Does a stack of six dielectric layers reflect at every angle up to 90°?

An infinite stack of period 1 has thicknesses d = 0.15, 0.25, 0.3, 0.05, 0.15 and 0.1 and permittivities ε = 4, 16, 4, 5, 20 and 2. Let ν be the period over the vacuum wavelength, and λ = (2πν)². Light that has angle θ in vacuum obeys −(p u′)′ = λ w u, with p = 1 and w = ε − sin²θ for TE waves, or p = 1/ε and w = 1 − sin²θ/ε for TM waves. The first gap runs from ν₁ to ν₂. Is any frequency in it for both polarizations and all θ ≤ 90°?

Bounds are rounded outwards (lower ones down, upper ones up). Percentages come from the printed numbers.

As θ grows w falls, so by min–max every edge rises, and only ν₂ at 0° and ν₁ at 90° matter. At 0° the two polarizations have the same bands, so start there with TE. The edges are the two lowest antiperiodic eigenvalues λⱼ = 1/xⱼ, and by Hadamard's theorem the period's transfer matrix has (2 + tr T)/4 = Π(1 − λxⱼ). A layer with r = d/p, m = wd and φ² = λrm multiplies (u, pu′) by [[cos φ, r sin φ/φ], [−λm sin φ/φ, cos φ]]. The running product T is a power series with exact rational coefficients, shown here cut short and rounded:

through layer | r | m | T₁₁ | T₁₂ | T₂₁ | T₂₂
1 | 0.15 | 0.6 | 1 − 0.045λ + 0.0003375λ² | 0.15 − 0.00225λ | −0.6λ + 0.009λ² | 1 − 0.045λ + 0.0003375λ²
2 | 0.25 | 4 | 1 − 0.695λ + 0.091754λ² | 0.4 − 0.13017λ | −4.6λ + 1.1557λ² | 1 − 1.145λ + 0.17350λ²
3 | 0.3 | 1.2 | 1 − 2.255λ + 0.65175λ² | 0.7 − 0.56367λ | −5.8λ + 2.8897λ² | 1 − 1.805λ + 0.57000λ²
4 | 0.05 | 0.25 | 1 − 2.5513λ + 0.81094λ² | 0.75 − 0.65840λ | −6.05λ + 3.4902λ² | 1 − 1.9863λ + 0.72257λ²
5 | 0.15 | 3 | 1 − 3.6838λ + 1.9850λ² | 0.9 − 1.1363λ | −9.05λ + 12.730λ² | 1 − 4.4613λ + 3.3219λ²
6 | 0.1 | 0.2 | 1 − 4.5988λ + 3.2979λ² | 1 − 1.5918λ | −9.25λ + 13.558λ² | 1 − 4.6513λ + 3.5944λ²

The full, unrounded product has
(2 + tr T)/4 ≈ 1 − 2.3125 λ + 1.7230603 λ² − 0.47660591 λ³ + 0.069027165 λ⁴ − 0.0061700533 λ⁵ + …

The xⱼ are the Green's operator's eigenvalues, all positive, and Newton's identities give its traces sₙ = Σ xⱼⁿ:
s₁ = Σr Σm/4 = 1×9.25/4 = 2.3125
s₂ ≈ 2.3125 s₁ − 1.7230603 × 2 ≈ 1.9015357
s₃ ≈ 2.3125 s₂ − 1.7230603 s₁ + 0.47660591 × 3 ≈ 1.8425421
s₄ ≈ 2.3125 s₃ − 1.7230603 s₂ + 0.47660591 s₁ − 0.069027165 × 4 ≈ 1.8104604
s₅ ≈ 2.3125 s₄ − 1.7230603 s₃ + 0.47660591 s₂ − 0.069027165 s₁ + 0.0061700533 × 5 ≈ 1.7893866

Since x₁ ≤ s₁, ν₁ ≥ 0.104 (Lyapunov, Krein). The ratio sₙ/sₙ₋₁ bounds x₁ from below, being a weighted mean of the xⱼ. Likewise the roots of (s₃ − xs₂)(s₅ − xs₄) = (s₄ − xs₃)² are Ritz values, and bound x₁ and x₂ from below. From these s₂ to s₅, x² − 1.399200x + 0.4036862 ≈ 0, so x₁ ≥ 0.99243 and x₂ ≥ 0.406. Each leaves less of s₅ for the other: x₁⁵ + x₂⁵ ≤ s₅, with x₂ ≤ x₁, gives x₁ ≤ 1.12203 and x₂ ≤ 0.963. The exact traces confirm all four. Without rounding, in terms of ν = 1/(2π√x), and ending at other traces, against a true gap of about 0.012147 (uncertified, from the roots of 2 + tr T):

last trace | ν₁ | ν₂ | share of the gap proved
1 | ≥ 0.104 | ≥ 0.148 | none
2 | [0.135, 0.176] | ≥ 0.161 | none
3 | [0.143, 0.162] | ≥ 0.161 | none
4 | [0.147, 0.161] | [0.161, 0.581] | none
5 | [0.1502, 0.1598] | [0.162, 0.250] | 18.1%
6 | [0.1539, 0.1579] | [0.164, 0.177] | 50.2%
7 | [0.15584, 0.15635] | [0.1674, 0.1690] | 91.0%
8 | [0.156062, 0.156110] | [0.16814, 0.16832] | 99.0%
9 | [0.1560824, 0.1560869] | [0.168221, 0.168240] | 99.9%

For TM at 90°:

through layer | r | m | T₁₁ | T₁₂ | T₂₁ | T₂₂
1 | 0.6 | 0.1125 | 1 − 0.03375λ + 0.00018984λ² | 0.6 − 0.00675λ | −0.1125λ + 0.0012656λ² | 1 − 0.03375λ + 0.00018984λ²
2 | 4 | 0.234375 | 1 − 0.9525λ + 0.12801λ² | 4.6 − 1.048λ | −0.346875λ + 0.098531λ² | 1 − 0.643125λ + 0.076186λ²
3 | 1.2 | 0.225 | 1 − 1.5038λ + 0.3966λ² | 5.8 − 2.4948λ | −0.571875λ + 0.36980λ² | 1 − 1.8131λ + 0.44842λ²
4 | 0.25 | 0.04 | 1 − 1.6517λ + 0.49681λ² | 6.05 − 2.9774λ | −0.611875λ + 0.43287λ² | 1 − 2.0501λ + 0.55767λ²
5 | 3 | 0.1425 | 1 − 3.7011λ + 2.2869λ² | 9.05 − 10.635λ | −0.754375λ + 0.80918λ² | 1 − 3.126λ + 1.4892λ²
6 | 0.2 | 0.05 | 1 − 3.8570λ + 2.4675λ² | 9.25 − 11.306λ | −0.804375λ + 0.99809λ² | 1 − 3.5835λ + 2.0373λ²

The full, unrounded product has
(2 + tr T)/4 ≈ 1 − 1.8601172 λ + 1.1262050 λ² − 0.26050203 λ³ + 0.031809550 λ⁴ − 0.0024037975 λ⁵ + …

s₁ = Σr Σm/4 = 9.25×0.804375/4 = 1.8601171875
s₂ ≈ 1.8601172 s₁ − 1.1262050 × 2 ≈ 1.2076260
s₃ ≈ 1.8601172 s₂ − 1.1262050 s₁ + 0.26050203 × 3 ≈ 0.93295871
s₄ ≈ 1.8601172 s₃ − 1.1262050 s₂ + 0.26050203 s₁ − 0.031809550 × 4 ≈ 0.73270421
s₅ ≈ 1.8601172 s₄ − 1.1262050 s₃ + 0.26050203 s₂ − 0.031809550 s₁ + 0.0024037975 × 5 ≈ 0.57965146

From these s₂ to s₅, x² − 1.138599x + 0.2729007 ≈ 0, so x₁ ≥ 0.79557 and x₂ ≥ 0.343. Then x₁ ≤ 0.89520 and x₂ ≤ 0.765. The exact traces confirm all four. Without rounding, in terms of ν = 1/(2π√x), and ending at other traces, against a true gap of about 0.01546:

last trace | ν₁ | ν₂ | share of the gap proved
1 | ≥ 0.116 | ≥ 0.165 | none
2 | [0.151, 0.198] | ≥ 0.180 | none
3 | [0.161, 0.182] | ≥ 0.180 | none
4 | [0.165, 0.180] | [0.181, 0.619] | 6.47%
5 | [0.168, 0.179] | [0.182, 0.272] | 19.4%
6 | [0.1721, 0.1761] | [0.185, 0.199] | 57.6%
7 | [0.17392, 0.17443] | [0.1887, 0.1905] | 92.3%
8 | [0.174138, 0.174188] | [0.18951, 0.18973] | 99.1%
9 | [0.1741586, 0.1741634] | [0.189611, 0.189636] | 99.9%

So ν₁ at 90° lies in [0.1741586, 0.1741634] for TM, and nine traces likewise put it in [0.16405, 0.16407] for TE, against [0.168221, 0.168240] for ν₂ at 0°. Hence the first gaps share no frequency, though those of TE alone do.